Exactly solvable pieces for the SU(4) Heisenberg model on the ruby lattice with centred squares, J = (1/2, 1, 1)

SU(4) spins, each with four colours, sit on the infinite ruby lattice with centred squares. Its 2D cell has nine sites (A1 to A6, B1 to B3), and A4(0,1) is A4 shifted by (0,1) cells. Each cell's 24 bonds form three symmetry classes:
class 1, J₁ = 1/2: A1–A3, A1–A5, A2–A4, A2–A6, A3–A5, A4–A6 (making triangles)
class 2, J₂ = 1: A1–A2, A1–A4(0,1), A2–A3(−1,0), A3–A6(0,1), A4–A5(−1,0), A5–A6 (making hexagons)
class 3, J₃ = 1: A1–B1, A1–B2, A2–B1, A2–B3(−1,0), A3–B2, A3–B3, A4–B2(0,−1), A4–B3(−1,0), A5–B1, A5–B3, A6–B1, A6–B2(0,−1) (spokes, making a connected net)
H = Σ J Pᵢⱼ counts each bond once, and Pᵢⱼ swaps two sites' colours. Bound the ground-state energy per site, e.

Decimal bounds are rounded outwards (lower ones down, upper ones up). Gaps and percentages come from the printed numbers.

Let pₖ be the mean of ⟨P⟩ over class k. The classes have 2/3, 2/3 and 4/3 bonds per site, so e = (1/3)p₁ + (2/3)p₂ + (4/3)p₃. An operator inequality on a small piece, averaged over its symmetry copies, constrains p₁, p₂ and p₃ in any state. Minimizing e under such constraints gives a lower bound. A piece's sites are numbered as listed. The sum C of all swaps within a set equals Σ (column − row) over the boxes of its Young diagram, which has at most four rows, and subsets' diagrams combine by the Littlewood–Richardson rule. Diagrams are given by row lengths, in the order of the C terms.

Single bonds allow −1 ≤ p₁, p₂, p₃ ≤ 1, so e ≥ −7/3, with the optimum p = (−1, −1, −1).

Stars.
(a) On the four-arm star {B1, A1, A2, A5, A6}, P₁₂+P₁₃+P₁₄+P₁₅ = C(1…5) − C(2…5) has minimum −3, at [2,1³] [2,1,1] (C = −5, −2), and next −2, for example at [2,2,1] [2,2] (C = −2, 0). Its four bonds of class 3 give 4p₃ ≥ −3, which the last optimum's −4 violates.
(b) The four-arm star {A1, A2, B1, B2, A4(0,1)} has the levels of (a). Its bonds 1–2, 1–5 (class 2) and 1–3, 1–4 (class 3) give 2p₂ + 2p₃ ≥ −3, which the last optimum's −4 violates.
(c) On the six-arm star {A1, A2, A3, A5, B1, B2, A4(0,1)}, P₁₂+P₁₃+P₁₄+P₁₅+P₁₆+P₁₇ = C(1…7) − C(2…7) has minimum −3, at [2³,1] [2³] (C = −6, −3), [3,2,1,1] [3,2,1] (C = −3, 0) and [4,1³] [4,1,1] (C = 0, 3), and next −2. Its bonds 1–3, 1–4 (class 1), 1–2, 1–7 (class 2) and 1–5, 1–6 (class 3) give 2p₁ + 2p₂ + 2p₃ ≥ −3, which the last optimum's −6 violates.
By (a), (b) and (c), e = (1/6)(4p₃) + (1/6)(2p₂ + 2p₃) + (1/6)(2p₁ + 2p₂ + 2p₃) ≥ −1/2 − 1/2 − 1/2 = −3/2, now at p = (0, −3/4, −3/4).

Simplices gain nothing, as p = (0, −3/4, −3/4) still satisfies all 3 inequalities kept for these pieces, which aren't listed here.

Complete multipartite pieces.
(d) On the square pyramid {B1, A1, A6, A2, A5}, P₁₂+P₁₃+P₁₄+P₁₅+P₂₄+P₂₅+P₃₄+P₃₅ = C(1…5) − C(4,5) − C(2,3) has minimum −5, at [2,1³] [2] [1,1] (C = −5, 1, −1), up to swapping like groups of sites, and next −4, at [2,2,1] [2] [2] (C = −2, 1, 1). Its bonds 2–5, 3–4 (class 1), 2–4, 3–5 (class 2) and 1–2, 1–3, 1–4, 1–5 (class 3) give 2p₁ + 2p₂ + 4p₃ ≥ −5, which the last optimum's −9/2 satisfies.
They gain nothing, as p = (0, −3/4, −3/4) still satisfies all 4 inequalities kept for these pieces. The others aren't listed here.

Pieces with weighted inner bonds gain nothing, as p = (0, −3/4, −3/4) still satisfies all 63 inequalities kept for these pieces, which aren't listed here.

Trial states give upper bounds.
A group of n sites, antisymmetrized in n colours, has P = −1 inside. Between groups of n and m sites with s colours in common, ⟨P⟩ = s/(nm).
Colour {A1, A4(0,1)} with 1,2, {A2, B3(−1,0)} with 1,3, {A3, B2} with 3,4, {A4, A5(−1,0)} with 1,2, {A6, B1} with 3,4, {A1(0,1), A5(0,1)} with 3,4, {A2(0,1), B3(−1,1)} with 3,4, {A3(0,1), B2(0,1)} with 1,2 and {A6(0,1), B1(0,1)} with 1,2, and repeat by (1,0) and (1,−2). Then p₁ = (−1 + 7 × 0 + 2 × 1/4 + 2 × 1/2)/12 = 1/24, p₂ = (2 × (−1) + 7 × 0 + 2 × 1/4 + 1/2)/12 = −1/12 and p₃ = (6 × (−1) + 12 × 0 + 4 × 1/4 + 2 × 1/2)/24 = −1/6, so e ≤ −19/72 < −0.2638.
Colour {A1, B2, A4(0,1)} with 1,2,3, {A2, A3(−1,0), B3(−1,0)} with 1,2,4 and {A5, A6, B1} with 2,3,4, and repeat in every cell. Then p₁ = 2/9, p₂ = (3 × (−1) + 3 × 2/9)/6 = −7/18 and p₃ = (6 × (−1) + 6 × 2/9)/12 = −7/18, so e ≤ −19/27 < −0.7037.
Random colours have e = 7/12, and the second state gains 139/108 on that.

Each row keeps the pieces above it, except in the last column. Gaps run from the exact fractions above to the −19/27 of the second state, relative to that gain.
pieces added | inequalities kept for these pieces (the strongest for each left side) | e ≥ | gap | e ≥ from these and single bonds
single bonds | 6 | −2.3334 | 127% | −2.3334
stars | 16 | −1.5000 | 62% | −1.5000
simplices | 3 | −1.5000 | 62% | −2.3334
complete multipartite pieces | 4 | −1.5000 | 62% | −1.8334
pieces with weighted inner bonds | 63 | −1.5000 | 62% | −1.6667
The last column also rests on:
  −p₁ + 4p₃ ≥ −3, from weights 2 (1–2, 1–3) and −1 (2–3) on the triangle {B1, A1, A5}
  4p₁ + 4p₂ + 4p₃ ≥ −7, from weights 2 (2–4, 2–5, 3–4, 3–5) and 1 (1–2, 1–3, 1–4, 1–5) on the square pyramid {B1, A1, A6, A2, A5}
  for complete multipartite pieces, e = (1/3)p₂ + (2/3)p₃ + (1/6)(2p₁ + 2p₂ + 4p₃) ≥ −1/3 − 2/3 − 5/6 = −11/6
  for pieces with weighted inner bonds, e = (2/15)p₂ + (1/5)(−p₁ + 4p₃) + (2/15)(4p₁ + 4p₂ + 4p₃) ≥ −2/15 − 3/5 − 14/15 = −5/3
Of the inequalities kept in all rows together, 80 aren't printed above, as no bound in the table needs them.

So −1.5000 ≤ e ≤ −0.7037. The second state leaves slack 13/9 in (a), 13/9 in (b) and 17/9 in (c). Multiplied by 1/6, 1/6 and 1/6, that is 30%, 30% and 40% of the gap of 43/54. With e ≤ −19/27, single bonds and the lettered inequalities force p₂ ≤ 0.945; −0.750 ≤ p₃ ≤ 0.130.

Varying J₁ alone also uses:
  2p₁ + 2p₃ ≥ −3, from equal weights on the four-arm star {A1, A3, A5, B1, B2}
The bound is then a broken line:
J₁ | optimal p | e ≥
0 to 1 | (0, −3/4, −3/4) | −3/2
1 to 2 | (−3/4, 0, −3/4) | −1 − (1/2)J₁